Rabi-coupled bosons on the trellis lattice at filling 1

Each site of the infinite trellis lattice (the 3.3.3.4.4 tiling, of ladders joined by zigzag bonds) holds any number of bosons a and b, with n = n_a + n_b. A site has 2 leg bonds, 1 rung bond and 2 zigzag bonds.
H = −Σ_leg K_ij − 2 Σ_rung K_ij − ½ Σ_zigzag K_ij + Σ u_i, with K_ij = a_i†a_j + b_i†b_j + h.c. and u = 15n_a(n_a − 1) + 15n_b(n_b − 1) − 2(a†b + b†a).
Bound e, the lowest energy per site at mean density ⟨n⟩ = 1.

Bounds and percentage ranges are rounded outwards (lower ends down, upper ends up). Gaps and other percentages come from the printed numbers.

Anderson's bound writes H as a sum of overlapping cluster Hamiltonians h, each at least its lowest level. A chemical potential handles the density: replacing u by v = u + 0.1n shifts e by 0.1. Each h conserves N = Σ n, so small N can be diagonalized (levels at or near the minimum are rounded down, to certified floors). For the tail of large N, h is bounded by a sum of one-site floors, since ±K_ij ≤ n_i + n_j, and minimizing over the composition, with a†b + b†a ≤ n, gives u ≥ (15/2)n² − 17n.
A leg bond has h = −K₁₂ + 0.2(v₁ + v₂). On |b, b⟩, |a, b⟩, |a, a⟩, |b², 0⟩, |ab, 0⟩, |a², 0⟩ (symmetrized) it is [0.04, −0.4√2, 0, −2, 0, 0; −0.4√2, 0.04, −0.4√2, 0, −2, 0; 0, −0.4√2, 0.04, 0, 0, −2; −2, 0, 0, 6.04, −0.4√2, 0; 0, −2, 0, −0.4√2, 0.04, −0.4√2; 0, 0, −2, 0, −0.4√2, 6.04]. For N = 0…5 the lowest levels are 0, −1.38, −2.2715, −2.258, −1.45, 2.127. For whole n the floor is 1.5n² − 4.38n ≥ 5n − 14.64 on each end, so h ≥ 5N − 29.28, which is at least 0.72 from N = 6 on.
A rung bond has 2 times the h of a leg bond.
A zigzag bond has 1/2 times the h of a leg bond.
So e ≥ −0.1 − 2.2715 + 1/2 × (−4.543) − 1.1358 ≥ −5.779.

Trial states bound e from above. The best Gutzwiller product of one-site states that was found has probabilities P(0), P(1), … ≈ 0.229, 0.551, 0.213, 0.007, <0.001, … with |⟨a⟩| = 0.60 and |⟨b⟩| = 0.60. From its unrounded amplitudes, on-site energy −0.8467 and hopping −3.5775 give e ≤ −4.424. Products of clusters of 2 sites, holding all the rung bonds, give −4.520.

In the table, a cluster's bonds first have equal weights within a class, each with its share of its ends. Then each u, n and bond gets its own weight. The chemical potential is optimized for every entry. Sectors up to the listed N (lower for a row's smaller clusters) are certified one by one, on symmetric states, which hold the lowest level by Perron–Frobenius. Gaps from the reweighted bounds to −4.520 are relative to T = 3.65, the size of the hopping energy in the cluster product.
clusters | sites | N ≤ | states in the largest sector | e ≥ (equal) | e ≥ (reweighted) | gap | seconds
bonds | 2, 2, 2 | 18 | 670 | −5.779 | −5.779 | 34% | 0.8
pairs of adjacent bonds of one class + rung bonds | 3, 3, 2 | 10 | 1547 | −5.442 | −5.435 | 25% | 0.5
triangles + rung bonds | 3, 2 | 10 | 1547 | −5.453 | −5.447 | 25% | 0.3
4-rings + zigzag bonds | 4, 2 | 12 | 12660 | −5.173 | −5.173 | 18% | 0.8
two triangles on one bond + rung bonds | 4, 2 | 12 | 25236 | −5.350 | −5.348 | 23% | 2

For the 4-rings + zigzag bonds, leaving the weights of n or of u unoptimized gives −5.173 or −5.173. With all weights free, also making equivalent sites agree on every P(n) up to n = 4 gives −5.149. Thus −5.149 ≤ e ≤ −4.520, and the Gutzwiller bound is too high by 2.6% to 20% of T.

With the hopping scaled by s, using reweighted pairs of adjacent bonds of one class + rung bonds:
s | e ≥ | Gutzwiller e ≤
1/4 | −2.415 | −2.117
1/2 | −3.308 | −2.765
3/4 | −4.342 | −3.558
5/4 | −6.559 | −5.343
3/2 | −7.702 | −6.305
2 | −10.023 | −8.332
As e is concave in s, the true hopping energy at s = 1 is at least (−10.023 + 4.52)/1 = −5.503 and at most (−4.52 + 2.415)/0.75 < −2.806.